Band bottom of a tetragonal array of antidots with space group P4₁

A particle in the infinite continuum has H = −∇²/(4π²) + V. The cell is spanned by perpendicular vectors of lengths 1, 1 and 1.5. With centres in fractional coordinates, V = 1.5 in cubes of side 0.3 (parallel to the axes) centred at (1/4, 0.4, 0.15), (0.4, 3/4, 0.9), (0.6, 1/4, 0.4) and (3/4, 0.6, 0.65); V = 1.5 in cubes of side 0.24 (parallel to the axes) centred at (1/4, 0.55, 1/2), (0.45, 1/4, 3/4), (0.55, 3/4, 1/4) and (3/4, 0.45, 0); and V = 0 elsewhere. Bound its least energy E₀.

Bounds are rounded outwards (lower ones down, upper ones up), and each term in a sum's upper bound is rounded up. Percentage widths come from the printed numbers.

The cubes fill f = 4×0.3³/1.5 ≈ 0.07200 and 4×0.24³/1.5 ≈ 0.036864 of the cell. So ⟨V⟩ ≈ 0.163296, its variance is σ² ≈ 0.21828, and 0 ≤ E₀ ≤ 0.1633. Wave vectors are listed in the reciprocal basis, so exp(2πi G·r) is periodic for integers G = (h, j, l), and |G|² = h² + j² + (4/9)l². The ground state is periodic, and every wave but the constant has kinetic energy t = |G|² ≥ 4/9. Temple's bound is ⟨V⟩ − σ²/(4/9 − ⟨V⟩) ≥ −0.614, no better than min V. Capping all those t at 4/9 lowers H to 4/9 + V minus 4/9 times the projector on the constant. So E is a lower bound if 4/9 + V − E is positive, with harmonic mean at least 4/9. At E = 0.038 that mean is 1/(0.072/(4/9 + 1.462) + 0.036864/(4/9 + 1.462) + 0.891136/(4/9 − 0.038)) ≈ 0.44452.

The Fourier coefficients are V(G) = Σ V f F S, where F is the product of sin x/x at x = π × side × each Cartesian component of G, and S is the mean of exp(−2πi G·r) over the centres. Let w sum |V(G)|² over a set of equivalent G, so that by Parseval the w total σ². Among the first shells, it vanishes for (0, 0, 1), (0, 0, 2) and (1, 1, 0). Off the constant, H ≥ t, so by the Schur complement any E below 4/9 with Σ w/(t − E) ≤ ⟨V⟩ − E is a lower bound. Try E = 0.0896, with F and w calculated from unrounded values:

G | count | t | F | S | w | w/(t − 0.0896) ≤
(1, 0, 0) | 4 | 1 | 0.858, 0.908 | −0.405, −0.476 | 0.015067 | 0.01655
(1, 0, 1) | 8 | 13/9 | 0.803, 0.870 | −0.232 − 0.532i, 0.155 + 0.5i | 0.00517 | 0.00382
(1, 1, 1) | 8 | 22/9 | 0.689, 0.790 | 0.565 − 0.089i, −0.476 − 0.476i | 0.00965 | 0.00410
(1, 0, 2) | 8 | 25/9 | 0.650, 0.763 | −0.125 − 0.385i, 0.476 | 0.00685 | 0.00255
(1, 1, 2) | 8 | 34/9 | 0.558, 0.692 | 0.182 + 0.559i, 0.309 | 0.01322 | 0.00359

The remaining 0.168323, or 77% of σ², has t ≥ 4 and adds at most 0.04305. The total, 0.07366, is under ⟨V⟩ − E ≥ 0.07369, so E₀ ≥ 0.0896, which beats 0.038.

Now keep all waves below t = Λ, and write [g] for a function's matrix in them. Schur's bound subtracts ([V²] − [V]²)/(Λ − E) from [V]. Capping the kinetic energy at Λ replaces [V] by [1/(Λ + V − E)]⁻¹ − Λ + E, since a positive g is at least [1/g]⁻¹. Either way, E is a lower bound if t plus that matrix has no eigenvalue below E.

waves | Λ | Ritz (upper) | Schur | capped | width/(⟨V⟩ − E₀) | time
1 | 4/9 | 0.17 | −0.19 | 0.03 | 377% | 4 ms
17 | 2 | 0.146 | 0.058 | 0.092 | 146% | 6 ms
45 | 4 | 0.138 | 0.105 | 0.112 | 70% | 9 ms
145 | 76/9 | 0.1276 | 0.1207 | 0.1213 | 17% | 63 ms
375 | 16 | 0.1267 | 0.1236 | 0.1238 | 7.8% | 0.5 s
1009 | 265/9 | 0.1262 | 0.1249 | 0.1250 | 3.2% | 13 s

So 0.1250 ≤ E₀ ≤ 0.1262. The table's percentages take ⟨V⟩ − E₀ as 0.037096. From 145 waves on, the width falls about as Λ^−1.3. The Ritz state has kinetic energy 0.029, and 4.0% and 2.5% of its weight in the two sets of cubes, which fill 7.2% and 3.7%.

Second-order perturbation theory has Σw/t ≈ 0.01507 + 0.00358 + 0.00395 + 0.00247 + 0.00350, plus at most 0.04209. Its energy, in [0.0926, 0.1348], isn't placed on either side of E₀ by these bounds.

At other strengths:

V scaled by | ⟨V⟩ | capped, one wave | E₀ from 375 waves
−1 | −0.1633 | −1.1204 | [−0.2284, −0.2219]
0.25 | 0.0408 | 0.0227 | [0.03789, 0.03813]
1 | 0.1633 | 0.0380 | [0.1238, 0.1267]
4 | 0.6532 | 0.0453 | [0.279, 0.300]